Raising a lower bound with dressed operators: two V–H σ bonds of V(O)H₂⁺ with its V–H4 bond stretched to 2.40 Å

V(O)H₂⁺, trigonal planar at the metal, with its V–H4 bond stretched from 1.68 to 2.40 Å. Bond lengths in Å: V–H3 1.68. We keep 4 electrons in 4 atom-centred combinations of RHF/def2-SVP orbitals, and freeze the other 28. They are 1 = d(V→H3), 2 = s(H3), 3 = sd(V→H4), 4 = s(H4).

Let a_p and b_p remove an up and a down electron from orbital p, and E_pq = a_p†a_q + b_p†b_q. Then H = Σ h_pq E_pq + ½ Σ (pq|rs) (E_pq E_rs − δ_qr E_ps) is defined by these rounded integrals, with h_pq = h_qp and (pq|rs) = (qp|rs) = (rs|pq). Any others are set to zero. That can drop small repulsion integrals, apart from their mean field, which we add to h. With that and the rounding, this H is only a model of the active space. Energies are in millihartree.
h11 = −1806, h22 = −1592, h33 = −1789, h44 = −1326, h12 = 174, h13 = −41, h14 = 4, h23 = −29, h24 = 19, h34 = −82
(11|11) = 626, (11|22) = 331, (11|33) = 558, (11|44) = 223, (22|22) = 654, (22|33) = 286, (22|44) = 163, (33|33) = 586, (33|44) = 258, (44|44) = 600
(12|12) = 16, (13|13) = 22, (14|14) = 3, (23|23) = 3, (24|24) = 4, (34|34) = 8
(11|12) = 8, (11|13) = 34, (11|23) = 4, (11|24) = −5, (11|34) = −11, (22|12) = −37, (22|13) = 4, (22|14) = 5, (22|23) = 7, (22|24) = 18, (22|34) = −7, (33|12) = 12, (33|13) = 30, (33|24) = −5, (33|34) = −4, (44|12) = 8, (44|14) = 6, (44|23) = −8, (44|24) = 16, (44|34) = 6
(12|13) = 3, (12|14) = −3, (12|24) = −2, (13|14) = −2, (13|23) = 2, (13|34) = −2, (14|24) = 2, (23|34) = −3

E₀ is the lowest energy of this finite-basis H for 4 electrons with total spin 0. ⟨H⟩ is linear in the moments γ_pq = ⟨E_pq⟩ and Γ(pq|rs) = ⟨E_pq E_rs⟩ − δ_qr γ_ps, the spin-free one- and two-electron reduced density matrices (RDMs). As H is real, we can take the state to be real, with γ_pq = γ_qp and Γ(pq|rs) = Γ(rs|pq) = Γ(qp|sr). Minimizing ⟨H⟩ over all values of the moments that meet a chosen set of necessary conditions is a semidefinite program, and gives a lower bound (the variational 2-RDM method, or bootstrap).

Our operators are the excitations E_pq, the triplet excitations M_pq = √6 b_p†a_q, the singlet pairs S_pq = b_q a_p + b_p a_q, the triplet pairs T_pq = √6 a_q a_p, the hole pairs S† and T†, and c_p = √2 a_p and c†. The square roots only clear fractions. Averaging a state over all directions of its spin leaves γ and Γ unchanged, so we always do so, for trial states too. Then γ and Γ determine the averages of our operators' products. Normal ordering gives
⟨E_pq†E_rs⟩ = δ_pr γ_qs + Γ(qp|rs)
⟨S_pq†S_rs⟩ = Γ(pr|qs) + Γ(ps|qr)

The N-representability conditions that we impose are:
- Sum rules, two for the number of electrons and one for the total spin: Σ γ_pp = 4, Σ_r Γ(pq|rr) = 3γ_pq and Σ_r Γ(pr|rq) = 0.
- Box bounds: 0 ≤ γ_pp ≤ 2, 0 ≤ Γ(pp|qq) ≤ 4, and any other γ is within ±1 and Γ within ±2.
- ⟨A†A⟩ ≥ 0 for each single operator A above.
- The square O†O has ⟨O†O⟩ ≥ 0 for every real combination O of the operators in a chosen basis, so that their moment matrix ⟨A†B⟩ is positive semidefinite. It has a block for each type of operator, and the constant 1 counts as type E. Complete blocks give the P (S, T), Q (S†, T†) and G (E, M) conditions.

This H is small enough to diagonalize, so we do that first. To make a trial state, we take the main kets of the exact lowest state, and optimize and round their amplitudes. This trial state, which we don't normalize, gives an upper bound. In its kets, pq creates the singlet pair a_p†b_q† + a_q†b_p†, and pp creates a_p†b_p†.
ψ = 50|12 34⟩ − 34|22 34⟩ − 30|11 34⟩ + 25|12 33⟩ − 24|22 33⟩ + 19|12 44⟩ − 15|11 44⟩ − 13|11 33⟩ − 11|22 44⟩ + 7|24 33⟩ − 6|14 33⟩ + 4|13 24⟩ − 4|14 22⟩ − 3|11 24⟩ + 3|13 44⟩ − 2|23 44⟩
Its energy is U ≈ −5017.800, and its correlation energy, counted from the determinant of its most occupied natural orbitals, is 97. The orbitals hold 0.95, 1.05, 1.06 and 0.95 electrons, each rounded separately. By the gap we mean U minus the lower bound, and by a gain or loss a rise or fall of the lower bound. We also solve with complete blocks beforehand, and use that bound and E₀ to judge our progress and decide when to stop.

We start with these operators in the basis:
Complete blocks: M, S†, T†
The bound is then −5126.2.

The solver's cost grows with the size of the moment matrix, so here we add dressed operators: fixed combinations of up to 8 terms, each of which takes only one row. To find candidates, we take the matrix that each block would have if it were complete, as 1 − θ times its value at the minimizer plus θ times its value in ψ. We search it for small submatrices with a negative eigenvalue, and round the lowest eigenvectors of the most promising. There are three ways to use each: imposing only its own square, adding it to the basis as one operator, so that it can mix with the others in its block, and adding each of its terms separately. Each way includes the one before. At each step we try each candidate as one operator, and keep the one that gains most. Afterwards we compare the three ways for the winner and a random sample of the others. Choices are made before rounding, and ties or very near ties are broken arbitrarily. Gains, losses and computed bounds follow from the rounded gaps, so a very small gain or loss shows as zero. Moments, matrix entries, weights and other diagnostics are each rounded from unrounded values, so they can disagree in the last digits, or show as zero when small. Numbers are computed in floating point unless they are called proved. Proved bounds are rounded outwards, and the windows between them come from the printed numbers, as do percentages. By the minimizer we mean the optimal moments, taken near their analytic centre if they aren't unique.

The dual solution is a certificate: it writes ⟨H⟩ as the bound plus nonnegative terms, such as weighted squares. A term's slack is its value in ψ, so the slacks add up to the gap and show where the bound, or ψ, falls short. In a tight certificate, an operator's square can therefore have a large weight only if the operator nearly annihilates ψ. A certificate's split into squares isn't unique, so squares that we quote in different places can come from different splits.

Step 1. The gap is 108.4. We try 9 candidates, and show 5.
Slack in each block or other part of the certificate, leaving out any that rounds to zero: M 57, S† 11, T† 40.
Terms with most slack, taking at most one from each block: the square of M14 + 0.6 M23 − 0.49 M24 − 0.2 M13 + … with weight 28 has 26; the square of T13† − 0.87 T24† − 0.42 T23† + 0.38 T14† + … with weight 19 has 26.
The minimizer has Γ(11|44) = 1.65 (0.92 in ψ) and Γ(22|44) = 0.28 (0.96 in ψ). For A = E11, B = E22, C = E33 and D = E44,
⟨A†A⟩ = γ11 + Γ(11|11) = 1.18
⟨A†B⟩ = Γ(11|22) = 0.84, ⟨B†B⟩ = γ22 + Γ(22|22) = 1.13
⟨A†C⟩ = Γ(11|33) = 0.37, ⟨B†C⟩ = Γ(22|33) = 1.71, ⟨C†C⟩ = γ33 + Γ(33|33) = 1.24
⟨A†D⟩ = Γ(11|44) = 1.65, ⟨B†D⟩ = Γ(22|44) = 0.28, ⟨C†D⟩ = Γ(33|44) = 0.84, ⟨D†D⟩ = γ44 + Γ(44|44) = 1.06
So O = A − B + C − D has ⟨O†O⟩ = −4.2, against 1.8 in ψ.
θ | O | ⟨O†O⟩ | in ψ | gain from its square | as one operator | as separate terms
0 | E11 + E33 − 0.9 E22 − 0.9 E44 − 0.3 E34 | −4.1 | 1.3 | 56.9 | 56.9 | 72.4
0.7 | E11 − 0.9 E22 + 0.9 E33 − 0.9 E44 − 0.5 E21 + 0.4 E12 − 0.3 E34 | −4.1 | 0.25 | 77.5 | 77.5 | 92.3
0 | E11 − E22 + E33 − E44 | −4.2 | 1.8 | 49.8 | 49.8 | 54.5
0 | S44 − 0.4 S34 | −0.029 | 0.0058 | 0.0 | 0.0 | 0.0
0.7 | S44 − 0.4 S34 + 0.1 S24 | −0.030 | 0.0050 | 0.0 | 0.0 | 0.0
We keep E11 − 0.9 E22 + 0.9 E33 − 0.9 E44 − 0.5 E21 + 0.4 E12 − 0.3 E34. The operator E12 + 1.1 E11 takes an electron from the antibonding combination of s(H3) and d(V→H3), φ2 + 1.1φ1 (where φ_p is orbital p), which holds only 0.08 electrons. So its square averages to only 0.24 in ψ, against 1.7 for E12 alone.

Step 2. The gap is 30.9. We try 8 candidates, and show 5.
Slack by part: box bounds 0.9, single operators 0.9, E 7.1, M 16.3, S† 4.8, T† 0.9.
Terms with most slack: the square of M42 + 0.9 M41 − 0.26 M31 − 0.21 M34 + … with weight 29 has 8; the square of E11 − 0.9 E22 + 0.9 E33 − 0.9 E44 + … with weight 28 has 7.
The minimizer has Γ(44|44) = 0 (0.13 in ψ), Γ(34|44) = 0.38 (0.32 in ψ; coefficient 12 in ⟨H⟩, counting every term with this moment), Γ(33|44) = 0.74 and Γ(34|43) = 0.72. For O = S44 − 0.4 S34,
⟨O†O⟩ = 2Γ(44|44) + 0.16[Γ(33|44) + Γ(34|43)] − 1.6Γ(34|44) = 0.00 + 0.23 − 0.61 = −0.38, against 0.006 in ψ.
θ | O | ⟨O†O⟩ | in ψ | gain from its square | as one operator | as separate terms
0 | E44 − 0.6 E11 − 0.6 E22 + 0.4 E33 − 0.2 E43 | −0.41 | 0.049 | 10.5 | 11.4 | 16.2
0.7 | E22 − 0.8 E44 − 0.7 E33 + 0.6 E11 + 0.2 E21 − 0.2 E31 | −0.54 | 0.027 | 9.0 | 9.5 | 13.1
0 | S44 − 0.4 S34 | −0.38 | 0.006 | 11.9 | 11.9 | 12.9
0 | S22 + 0.6 S12 | −0.39 | 0.038 | 5.6 | 5.6 | 5.7
0 | S44 − 0.4 S33 | −0.16 | 0.075 | 2.8 | 2.8 | 3.6
We keep S44 − 0.4 S34. To see why S44 and S34 go together, note that S44|12 44⟩ = S34|12 34⟩. These kets have amplitudes 19 and 50 in ψ, so they cancel in S44 − 0.38 S34. Its square averages to 0.0064 in ψ, against 0.26 for S44 alone.

Step 3. The gap is 18.98. We try 10 candidates, and show 4.
Slack by part: E 7.3, M 7.9, S 0.4, S† 2.8, T† 0.6.
The off-diagonal moments that lower the minimizer's energy most, relative to ψ, are γ34 = 0.83 (0.75 in ψ; coefficient −164 in ⟨H⟩), Γ(11|13) = −0.044 (−0.012 in ψ; coefficient 68 in ⟨H⟩), Γ(22|34) = 0.91 (0.79 in ψ; coefficient −14 in ⟨H⟩) and γ24 = −0.08 (−0.05 in ψ; coefficient 38 in ⟨H⟩).
The minimizer has Γ(11|44) = 1.05 (0.92 in ψ). For A = E11, B = E44, C = E12 and D = E43,
⟨A†A⟩ = γ11 + Γ(11|11) = 1.213
⟨A†B⟩ = Γ(11|44) = 1.052, ⟨B†B⟩ = γ44 + Γ(44|44) = 1.21
⟨A†C⟩ = γ12 + Γ(11|12) = −1.31, ⟨B†C⟩ = Γ(12|44) = −0.87, ⟨C†C⟩ = γ22 + Γ(12|21) = 1.70
⟨A†D⟩ = Γ(11|34) = 0.72, ⟨B†D⟩ = γ34 + Γ(34|44) = 1.24, ⟨C†D⟩ = Γ(12|34) = −0.67, ⟨D†D⟩ = γ33 + Γ(34|43) = 1.74
So O = A − 0.9B + 0.4C + 0.4D has ⟨O†O⟩ = −0.10, against 0.14 in ψ.
θ | O | ⟨O†O⟩ | in ψ | gain from its square | as one operator | as separate terms
0 | E11 − 0.9 E44 + 0.4 E12 + 0.4 E43 | −0.10 | 0.14 | 1.29 | 2.86 | 5.92
0.7 | E22 + 0.5 E21 − 0.5 E33 − 0.4 E11 − 0.4 E12 − 0.1 E43 | −0.12 | 0.018 | 4.27 | 6.89 | 9.98
0.7 | S12 + 0.9 S22 + 0.8 S33 − 0.6 S34 + 0.5 S11 + 0.5 S44 − 0.2 S23 | −0.39 | 0.018 | 1.36 | 1.40 | 3.17
0 | S22 + 0.7 S12 + 0.6 S33 − 0.3 S34 | −0.18 | 0.048 | 0.93 | 0.99 | 2.16
We keep E22 + 0.5 E21 − 0.5 E33 − 0.4 E11 − 0.4 E12 − 0.1 E43. The operator E11 + 0.9 E12 takes an electron from the antibonding combination of d(V→H3) and s(H3), φ1 + 0.9φ2, which holds only 0.08 electrons. So its square averages to only 0.20 in ψ, against 1.2 for E11 alone.

Step 4. The gap is 12.09. We try 11 candidates, and show 5.
Slack by part: E 2.9, M 4.7, S 0.5, S† 2.3, T† 1.7.
Terms with most slack: the square of E22 − 0.64 E33 − 0.6 E11 + 0.52 E21 + … with weight 69 has 2.9; the square of M34 + 0.87 M31 + 0.77 M32 − 0.57 M33 + … with weight 5.6 has 2.2; the square of T12† − 0.51 T34† − 0.51 T14† − 0.2 T23† + … with weight 17 has 1.2.
Off the diagonal, the energy is lowered most by Γ(11|13) = −0.040 (−0.012 in ψ; coefficient 68 in ⟨H⟩), γ24 = −0.09 (−0.05 in ψ; coefficient 38 in ⟨H⟩) and Γ(11|34) = 0.76 (0.71 in ψ; coefficient −22 in ⟨H⟩).
The minimizer has Γ(13|13) = −0.033 (−0.005 in ψ; coefficient 22 in ⟨H⟩) and Γ(13|23) = −0.03 (0.00 in ψ; coefficient 4 in ⟨H⟩). For A = S11, B = S33, C = S12 and D = S34,
⟨A†A⟩ = 2Γ(11|11) = 0.50
⟨A†B⟩ = 2Γ(13|13) = −0.065, ⟨B†B⟩ = 2Γ(33|33) = 0.51
⟨A†C⟩ = 2Γ(11|12) = −0.85, ⟨B†C⟩ = 2Γ(13|23) = −0.07, ⟨C†C⟩ = Γ(11|22) + Γ(12|21) = 1.36
⟨A†D⟩ = 2Γ(13|14) = 0.01, ⟨B†D⟩ = 2Γ(33|34) = 0.91, ⟨C†D⟩ = Γ(13|24) + Γ(14|23) = −0.02, ⟨D†D⟩ = Γ(33|44) + Γ(34|43) = 1.58
So O = A + 0.9B + 0.6C − 0.5D has ⟨O†O⟩ = −0.23, against 0.030 in ψ.
θ | O | ⟨O†O⟩ | in ψ | gain from its square | as one operator | as separate terms
0 | E42 − 0.7 E11 − 0.6 E31 + 0.5 E44 − 0.4 E12 + 0.4 E41 − 0.2 E43 | −0.13 | 0.11 | 1.02 | 1.70 | 4.69
0 | S11 + 0.9 S33 + 0.6 S12 − 0.5 S34 | −0.23 | 0.030 | 0.88 | 1.21 | 1.44
0.7 | S12 + S33 + 0.9 S11 − 0.8 S34 + 0.7 S44 + 0.6 S22 − 0.2 S23 | −0.59 | 0.011 | 1.35 | 1.36 | 1.80
0 | S11 + 0.8 S33 + 0.6 S12 − 0.6 S34 + 0.6 S44 | −0.30 | 0.025 | 1.16 | 1.18 | 1.44
0 | S11 + 0.6 S12 + 0.2 S33 | −0.055 | 0.024 | 0.43 | 0.92 | 1.02
We keep E42 − 0.7 E11 − 0.6 E31 + 0.5 E44 − 0.4 E12 + 0.4 E41 − 0.2 E43. The operator E41 + 0.9 E42 takes an electron from the antibonding combination of d(V→H3) and s(H3), φ1 + 0.9φ2, which holds only 0.08 electrons. So its square averages to only 0.10 in ψ, against 0.57 for E41 alone.

Step 5. The gap is 10.39. We try 10 candidates, and show 5.
The minimizer has Γ(22|22) = 0.337 (0.365 in ψ), Γ(12|12) = 0.292 (0.302 in ψ; coefficient 16 in ⟨H⟩), Γ(11|11) = 0.26, Γ(11|12) = −0.423, Γ(11|22) = 0.680, Γ(12|21) = 0.671 and Γ(12|22) = −0.489. For O = S12 + 0.9 S22 + 0.6 S11,
⟨O†O⟩ = [Γ(11|22) + Γ(12|21)] + 1.62Γ(22|22) + 0.72Γ(11|11) + 3.6Γ(12|22) + 2.4Γ(11|12) + 2.16Γ(12|12) = 1.351 + 0.546 + 0.187 − 1.760 − 1.015 + 0.631 = −0.060, against 0.0069 in ψ.
θ | O | ⟨O†O⟩ | in ψ | gain from its square | as one operator | as separate terms
0 | E22 + 0.7 E21 − 0.5 E11 − 0.5 E44 − 0.4 E12 + 0.4 E43 − 0.1 E34 | −0.093 | 0.090 | 0.39 | 1.33 | 3.63
0 | E11 − 0.9 E22 − 0.7 E21 + 0.5 E12 − 0.3 E43 | −0.083 | 0.086 | 0.45 | 1.59 | 3.51
0.7 | S11 + S12 + 0.9 S33 − 0.8 S34 + 0.7 S44 + 0.6 S22 − 0.2 S23 | −0.49 | 0.012 | 0.81 | 0.82 | 1.27
0 | S11 + 0.8 S33 − 0.7 S34 + 0.6 S12 + 0.6 S44 | −0.27 | 0.018 | 0.65 | 0.67 | 0.98
0 | S12 + 0.9 S22 + 0.6 S11 | −0.060 | 0.0069 | 0.35 | 0.47 | 0.64
We keep E11 − 0.9 E22 − 0.7 E21 + 0.5 E12 − 0.3 E43. The operator E21 + 0.9 E22 takes an electron from the antibonding combination of d(V→H3) and s(H3), φ1 + 0.9φ2, which holds only 0.08 electrons. So its square averages to only 0.23 in ψ, against 1.6 for E21 alone.

Step 6. The gap is 8.80. We try 11 candidates, and show 6.
Slack by part: E 3.9, M 1.9, S 0.5, S† 1.5, T† 1.0.
Terms with most slack: the square of E22 − 0.91 E11 − 0.59 E12 + 0.55 E21 + … with weight 58 has 3.0; the square of M21 − 0.87 M32 − 0.79 M34 − 0.79 M31 + … with weight 4.0 has 1.3; the square of S44† + 0.56 S34† − 0.13 S14† + 0.11 S22† + … with weight 66 has 0.9.
Off the diagonal, the energy is lowered most by γ24 = −0.09 (−0.05 in ψ; coefficient 38 in ⟨H⟩), γ34 = 0.763 (0.753 in ψ; coefficient −164 in ⟨H⟩) and Γ(11|13) = −0.034 (−0.012 in ψ; coefficient 68 in ⟨H⟩).
The minimizer has Γ(11|11) = 0.246 (0.265 in ψ), Γ(11|12) = −0.423, Γ(11|22) = 0.68 and Γ(12|21) = 0.66. For O = S11 + 0.6 S12,
⟨O†O⟩ = 2Γ(11|11) + 0.36[Γ(11|22) + Γ(12|21)] + 2.4Γ(11|12) = 0.492 + 0.482 − 1.015 = −0.041, against 0.0067 in ψ.
θ | O | ⟨O†O⟩ | in ψ | gain from its square | as one operator | as separate terms
0 | E11 + E22 − E33 − E44 − 0.4 E42 + 0.2 E32 − 0.2 E41 | −0.10 | 0.029 | 0.43 | 0.56 | 2.44
0.7 | E11 − 0.9 E44 + 0.33 E12 − 0.3 E21 − 0.2 E34 + 0.16 E43 − 0.1 E42 | −0.053 | 0.0058 | 0.58 | 1.47 | 2.46
0 | S11 + 0.9 S12 + 0.9 S33 − 0.7 S34 + 0.6 S44 + 0.4 S22 | −0.56 | 0.026 | 0.94 | 0.95 | 1.27
0.7 | S11 + 0.8 S33 + 0.6 S12 − 0.6 S34 + 0.5 S44 + 0.2 S13 | −0.39 | 0.010 | 1.08 | 1.10 | 1.36
0.7 | S11 + 0.7 S33 + 0.6 S12 − 0.4 S34 | −0.24 | 0.019 | 0.84 | 0.96 | 1.24
0 | S11 + 0.6 S12 | −0.041 | 0.0067 | 0.21 | 0.45 | 0.46
We keep E11 − 0.9 E44 + 0.33 E12 − 0.3 E21 − 0.2 E34 + 0.16 E43 − 0.1 E42. Note that E44|12 34⟩ = E11|12 34⟩. So this ket of ψ is annihilated by E44 − E11. Its square averages to 0.44 in ψ, against 1.1 for E44 alone.

Step 7. The gap is 7.33. We try 10 candidates, and show 5.
The minimizer has Γ(13|31) = −0.62 (−0.55 in ψ; coefficient 22 in ⟨H⟩) and Γ(13|42) = 0.401 (0.369 in ψ; coefficient 0 in ⟨H⟩). For A = E31, B = E42, C = E41 and D = E32,
⟨A†A⟩ = γ11 + Γ(13|31) = 0.352
⟨A†B⟩ = Γ(13|42) = 0.401, ⟨B†B⟩ = γ22 + Γ(24|42) = 0.456
⟨A†C⟩ = Γ(13|41) = −0.361, ⟨B†C⟩ = γ12 + Γ(14|42) = −0.490, ⟨C†C⟩ = γ11 + Γ(14|41) = 0.64
⟨A†D⟩ = γ12 + Γ(13|32) = −0.416, ⟨B†D⟩ = Γ(23|42) = −0.404, ⟨C†D⟩ = Γ(14|32) = 0.34, ⟨D†D⟩ = γ22 + Γ(23|32) = 0.59
So O = A − 0.9B − 0.3C + 0.2D has ⟨O†O⟩ = −0.029, against 0.10 in ψ.
θ | O | ⟨O†O⟩ | in ψ | gain from its square | as one operator | as separate terms
0 | E31 − 0.9 E42 − 0.3 E41 + 0.2 E32 | −0.029 | 0.10 | 0.09 | 0.22 | 0.42
0 | S33 + 0.8 S11 + 0.7 S12 − 0.5 S34 + 0.4 S22 − 0.3 S23 | −0.28 | 0.027 | 0.55 | 0.57 | 0.80
0.7 | S11 + 0.9 S33 − 0.7 S34 + 0.6 S12 + 0.5 S44 + 0.2 S13 | −0.30 | 0.009 | 0.60 | 0.62 | 0.78
0 | S11 + S33 + 0.6 S12 − 0.5 S34 + 0.3 S13 | −0.27 | 0.019 | 0.63 | 0.67 | 0.78
0 | S11 + 0.7 S12 + 0.3 S33 | −0.023 | 0.055 | 0.05 | 0.18 | 0.27
We keep S11 + S33 + 0.6 S12 − 0.5 S34 + 0.3 S13. The operator S12 + 1.1 S11 takes an electron from the antibonding combination of s(H3) and d(V→H3), φ2 + 1.1φ1, which holds only 0.08 electrons. So its square averages to only 0.14 in ψ, against 1.3 for S12 alone.

Step 8. The gap is 6.66. We try 9 candidates, and show 5.
θ | O | ⟨O†O⟩ | in ψ | gain from its square | as one operator | as separate terms
0 | E42 − 0.8 E24 − 0.8 E31 + 0.7 E13 + 0.3 E41 − 0.2 E22 + 0.2 E44 | −0.10 | 0.20 | 0.15 | 0.66 | 1.46
0.7 | E22 − E33 − 0.3 E12 + 0.3 E21 + 0.2 E32 + 0.2 E34 − 0.16 E43 − 0.12 E23 | −0.027 | 0.0043 | 0.36 | 0.48 | 2.18
0 | E31 + 0.6 E24 − 0.6 E42 − 0.5 E13 + 0.3 E32 | −0.056 | 0.13 | 0.09 | 0.78 | 1.24
0.7 | S44 − 0.66 S34 − 0.6 S22 + 0.5 S33 − 0.45 S12 + 0.2 S13 + 0.17 S23 | −0.039 | 0.0064 | 0.01 | 0.05 | 0.17
0.7 | S44 − 0.6 S34 − 0.56 S22 − 0.4 S12 + 0.39 S33 | −0.027 | 0.0059 | 0.01 | 0.03 | 0.09
We keep E31 + 0.6 E24 − 0.6 E42 − 0.5 E13 + 0.3 E32.

Step 9. The gap is 5.88. We try 10 candidates, and show 6.
Terms with most slack: the square of E11 − 0.65 E44 − 0.65 E22 − 0.51 E21 + … with weight 89 has 1.8; the square of M43 − 0.42 M44 + 0.31 M34 + 0.25 M31 + … with weight 22 has 1.0; the square of S22† − 0.68 S12† − 0.61 S33† + 0.5 S44† + … with weight 18 has 0.5.
The minimizer has Γ(44|44) = 0.1162 (0.131 in ψ), Γ(33|33) = 0.286, Γ(33|34) = 0.4585, Γ(33|44) = 0.819, Γ(34|34) = 0.1701, Γ(34|43) = 0.771 and Γ(34|44) = 0.3042. For O = S44 − 0.5 S34 + 0.2 S33,
⟨O†O⟩ = 2Γ(44|44) + 0.25[Γ(33|44) + Γ(34|43)] + 0.08Γ(33|33) − 2Γ(34|44) + 0.8Γ(34|34) − 0.4Γ(33|34) = 0.2324 + 0.3975 + 0.0229 − 0.6084 + 0.1361 − 0.1834 = −0.0029, against 0.0036 in ψ.
θ | O | ⟨O†O⟩ | in ψ | gain from its square | as one operator | as separate terms
0.7 | E22 − E33 − 0.3 E12 + 0.3 E21 − 0.2 E31 + 0.2 E34 − 0.16 E43 − 0.13 E23 | −0.042 | 0.0048 | 0.58 | 1.03 | 1.99
0 | S22 + 0.9 S33 + 0.7 S12 − 0.5 S34 − 0.3 S23 | −0.075 | 0.027 | 0.06 | 0.11 | 0.21
0.7 | S22 + 0.8 S44 + 0.7 S12 + 0.7 S33 − 0.7 S34 − 0.4 S23 + 0.3 S24 | −0.12 | 0.012 | 0.05 | 0.17 | 0.33
0.7 | S22 + 0.7 S12 + 0.7 S33 − 0.4 S23 − 0.4 S34 + 0.2 S24 | −0.077 | 0.017 | 0.10 | 0.18 | 0.33
0 | S44 − 0.5 S34 + 0.2 S33 | −0.0029 | 0.0036 | 0.07 | 0.08 | 0.08
0 | S44 + 0.8 S22 + 0.6 S12 − 0.4 S34 | −0.035 | 0.014 | 0.01 | 0.05 | 0.06
We keep E22 − E33 − 0.3 E12 + 0.3 E21 − 0.2 E31 + 0.2 E34 − 0.16 E43 − 0.13 E23. Note that E33|12 34⟩ = E22|12 34⟩. So this ket of ψ is annihilated by E33 − E22. Its square averages to 0.47 in ψ, against 1.3 for E33 alone.

Step 10. The gap is 4.85. We try 9 candidates, and show 5.
Off the diagonal, the energy is lowered most by γ24 = −0.075 (−0.047 in ψ; coefficient 38 in ⟨H⟩), Γ(11|13) = −0.026 (−0.012 in ψ; coefficient 68 in ⟨H⟩), Γ(22|24) = −0.038 (−0.019 in ψ; coefficient 36 in ⟨H⟩) and Γ(13|33) = −0.065 (−0.057 in ψ; coefficient 60 in ⟨H⟩).
θ | O | ⟨O†O⟩ | in ψ | gain from its square | as one operator | as separate terms
0 | E44 − 0.8 E33 + 0.5 E34 − 0.36 E43 + 0.2 E12 | −0.015 | 0.026 | 0.05 | 0.43 | 0.66
0.7 | E44 − 0.54 E11 − 0.46 E22 + 0.28 E34 − 0.2 E43 + 0.12 E31 − 0.08 E14 + 0.07 E13 | −0.0079 | 0.0026 | 0.29 | 0.70 | 1.67
0 | S44 + 0.9 S22 + 0.7 S33 − 0.7 S34 + 0.6 S12 − 0.4 S23 + 0.3 S24 | −0.11 | 0.022 | 0.06 | 0.08 | 0.29
0.7 | S44 + 0.8 S22 − 0.7 S34 + 0.6 S33 + 0.54 S12 − 0.3 S23 + 0.2 S24 | −0.10 | 0.009 | 0.06 | 0.08 | 0.29
0.7 | S44 + 0.6 S22 + 0.4 S12 − 0.4 S34 + 0.2 S24 − 0.1 S23 | −0.045 | 0.0094 | 0.06 | 0.08 | 0.22
We keep E44 − 0.54 E11 − 0.46 E22 + 0.28 E34 − 0.2 E43 + 0.12 E31 − 0.08 E14 + 0.07 E13. The sum E11 + E22 counts the electrons in d(V→H3) and s(H3) together, and that number fluctuates much less than its parts: its variance is 0.015 in ψ, against 0.32 for E22 alone.

Step 11. The gap is 4.15. We try 10 candidates, and show 4.
Slack by part: E 1.81, M 1.50, S 0.12, S† 0.46, T† 0.26.
Terms with most slack: the square of E44 − 0.5 E11 − 0.44 E22 + 0.29 E34 + … with weight 138 has 1.0; the square of M43 + 0.32 M33 + 0.31 M31 + 0.25 M22 + … with weight 19 has 0.8; the square of S33† − 0.73 S12† + 0.72 S22† + 0.46 S11† + … with weight 11 has 0.23.
θ | O | ⟨O†O⟩ | in ψ | gain from its square | as one operator | as separate terms
0.7 | E22 − 0.58 E33 − 0.41 E44 + 0.35 E21 − 0.3 E12 + 0.16 E32 − 0.12 E23 + 0.07 E24 | −0.0072 | 0.0012 | 0.26 | 0.43 | 1.07
0 | E42 − 0.7 E31 + 0.4 E41 + 0.3 E13 − 0.24 E23 | −0.0040 | 0.092 | 0.00 | 0.10 | 0.72
0 | S22 + S44 + 0.7 S12 − 0.7 S34 + 0.6 S33 − 0.2 S23 | −0.21 | 0.022 | 0.18 | 0.22 | 0.27
0.7 | S44 + 0.7 S22 + 0.5 S12 − 0.4 S34 | −0.10 | 0.012 | 0.18 | 0.21 | 0.21
We keep E22 − 0.58 E33 − 0.41 E44 + 0.35 E21 − 0.3 E12 + 0.16 E32 − 0.12 E23 + 0.07 E24. The sum E33 + E44 counts the electrons in sd(V→H4) and s(H4) together, and that number fluctuates much less than its parts: its variance is 0.015 in ψ, against 0.18 for E44 alone.

Step 12. The gap is 3.72. We try 9 candidates, and show 5.
The minimizer has Γ(24|24) = −0.025 (0.000 in ψ; coefficient 4 in ⟨H⟩) and Γ(14|24) = −0.022 (0.000 in ψ; coefficient 4 in ⟨H⟩). For A = S44, B = S22, C = S12 and D = S34,
⟨A†A⟩ = 2Γ(44|44) = 0.263
⟨A†B⟩ = 2Γ(24|24) = −0.050, ⟨B†B⟩ = 2Γ(22|22) = 0.68
⟨A†C⟩ = 2Γ(14|24) = −0.045, ⟨B†C⟩ = 2Γ(12|22) = −0.942, ⟨C†C⟩ = Γ(11|22) + Γ(12|21) = 1.36
⟨A†D⟩ = 2Γ(34|44) = 0.649, ⟨B†D⟩ = 2Γ(23|24) = 0.01, ⟨C†D⟩ = Γ(13|24) + Γ(14|23) = −0.04, ⟨D†D⟩ = Γ(33|44) + Γ(34|43) = 1.61
So O = A + 0.8B + 0.5C − 0.4D has ⟨O†O⟩ = −0.092, against 0.023 in ψ.
θ | O | ⟨O†O⟩ | in ψ | gain from its square | as one operator | as separate terms
0 | E44 − 0.8 E13 − 0.8 E33 + 0.6 E34 + 0.5 E24 − 0.4 E43 + 0.3 E23 + 0.24 E12 | −0.037 | 0.080 | 0.09 | 0.23 | 0.64
0 | S22 + S44 + 0.7 S12 − 0.7 S34 + 0.6 S33 − 0.2 S23 | −0.20 | 0.022 | 0.19 | 0.24 | 0.26
0.7 | S44 + 0.9 S22 − 0.7 S34 + 0.6 S12 + 0.6 S33 − 0.3 S23 + 0.2 S24 | −0.19 | 0.011 | 0.21 | 0.25 | 0.30
0 | S44 − 0.4 S34 + 0.1 S22 | −0.0039 | 0.013 | 0.02 | 0.07 | 0.07
0 | S44 + 0.8 S22 + 0.5 S12 − 0.4 S34 | −0.092 | 0.023 | 0.17 | 0.23 | 0.23
We keep S44 + 0.9 S22 − 0.7 S34 + 0.6 S12 + 0.6 S33 − 0.3 S23 + 0.2 S24. Note that S33|12 33⟩ = S34|12 34⟩. These kets have amplitudes 25 and 50 in ψ, so they cancel in S33 − 0.5 S34. Its square averages to 0.049 in ψ, against 0.52 for S33 alone.

Step 13. The gap is 3.47. We try 10 candidates, and show 6.
The minimizer has Γ(14|44) = 0.020 (0.036 in ψ; coefficient 12 in ⟨H⟩) and Γ(24|44) = −0.013 (−0.009 in ψ; coefficient 32 in ⟨H⟩). For A = S44, B = S34, C = S24 and D = S14,
⟨A†A⟩ = 2Γ(44|44) = 0.2611
⟨A†B⟩ = 2Γ(34|44) = 0.6476, ⟨B†B⟩ = Γ(33|44) + Γ(34|43) = 1.607
⟨A†C⟩ = 2Γ(24|44) = −0.0256, ⟨B†C⟩ = Γ(23|44) + Γ(24|43) = −0.029, ⟨C†C⟩ = Γ(22|44) + Γ(24|42) = 0.380
⟨A†D⟩ = 2Γ(14|44) = 0.0399, ⟨B†D⟩ = Γ(13|44) + Γ(14|43) = 0.104, ⟨C†D⟩ = Γ(12|44) + Γ(14|42) = −0.443, ⟨D†D⟩ = Γ(11|44) + Γ(14|41) = 0.584
So O = A − 0.4B + 0.3C + 0.2D has ⟨O†O⟩ = −0.0045, against 0.0068 in ψ.
θ | O | ⟨O†O⟩ | in ψ | gain from its square | as one operator | as separate terms
0 | E44 − 0.9 E33 + 0.5 E34 − 0.39 E43 − 0.27 E13 + 0.2 E23 + 0.16 E12 + 0.12 E32 | −0.017 | 0.022 | 0.11 | 0.25 | 0.55
0 | E44 − 0.84 E33 + 0.5 E34 − 0.4 E43 + 0.16 E12 | −0.0035 | 0.021 | 0.00 | 0.11 | 0.22
0 | S44 + 0.8 S24 − 0.7 S11 − 0.7 S13 + 0.6 S14 − 0.5 S23 − 0.5 S34 − 0.4 S12 | −0.051 | 0.035 | 0.12 | 0.15 | 0.29
0 | S44 − 0.8 S33 + 0.5 S14 + 0.5 S24 − 0.4 S13 | −0.021 | 0.028 | 0.13 | 0.19 | 0.21
0 | S44 − 0.4 S34 + 0.3 S14 + 0.3 S24 − 0.1 S13 | −0.0079 | 0.0087 | 0.04 | 0.11 | 0.13
0 | S44 − 0.4 S34 + 0.3 S24 + 0.2 S14 | −0.0045 | 0.0068 | 0.02 | 0.07 | 0.08
We keep E44 − 0.9 E33 + 0.5 E34 − 0.39 E43 − 0.27 E13 + 0.2 E23 + 0.16 E12 + 0.12 E32. Note that E33|12 33⟩ = E34|12 34⟩. These kets have amplitudes 25 and 50 in ψ, so they cancel in E33 − 0.5 E34. Its square averages to 0.57 in ψ, against 1.3 for E33 alone.

With 13 dressed operators, the bound is −5021.02 and the gap is 3.22. We stop here, because the gap meets our target of 3.30. We did try 5 more candidates, which would have gained up to 0.17, but we leave them out. The operators' squares alone would leave a gap of 9.16, and their separate terms (25 operators) would leave 2.865.
For comparison, a greedy search with up to 13 plain operators picks these, with the gap after each: E11 and E44 → 58.1; E43 → 45.7; E33 and E34 → 18.33; the constant → 14.90; E12 → 12.59; E21 → 8.80; E42 → 6.79; E31 → 6.31; E23 → 5.86; E24 → 5.38; E32 → 4.77.

Completing every block, which gives all of P, Q and G, would leave a gap of 2.701. Adding the T1 and T2 conditions as well, ⟨O†O + OO†⟩ ≥ 0 for every cubic O, would leave 0.513.

The sum-of-squares certificate for the conditions that we chose, rounded to rational numbers and verified in exact arithmetic, proves E₀ ≥ −5021.03. These are some of its main squares:
weight | operator | slack
28 | M21 + 0.91 M22 − 0.39 M12 + 0.19 M33 + … | 0.22
14 | M34 + 0.33 M44 − 0.21 M43 − 0.21 M33 + … | 0.26
12 | M44 + 0.81 M33 − 0.37 M12 − 0.37 M43 + … | 0.33
10 | S22† − 0.98 S12† + 0.49 S11† + 0.1 S23† + … | 0.04
7.5 | M43 + 0.55 M33 − 0.5 M12 + 0.4 M22 + … | 0.23
3.6 | S33† + 0.64 S34† + 0.52 S44† + 0.44 S11† + … | 0.07

With the trial state, we have proved −5021.03 ≤ E₀ ≤ −5017.80, a window of 3.23, or 3.3% of ψ's correlation energy. Our earlier diagonalization gave E₀ ≈ −5018.22, so the lower bound is off by 2.81 and the upper by 0.42.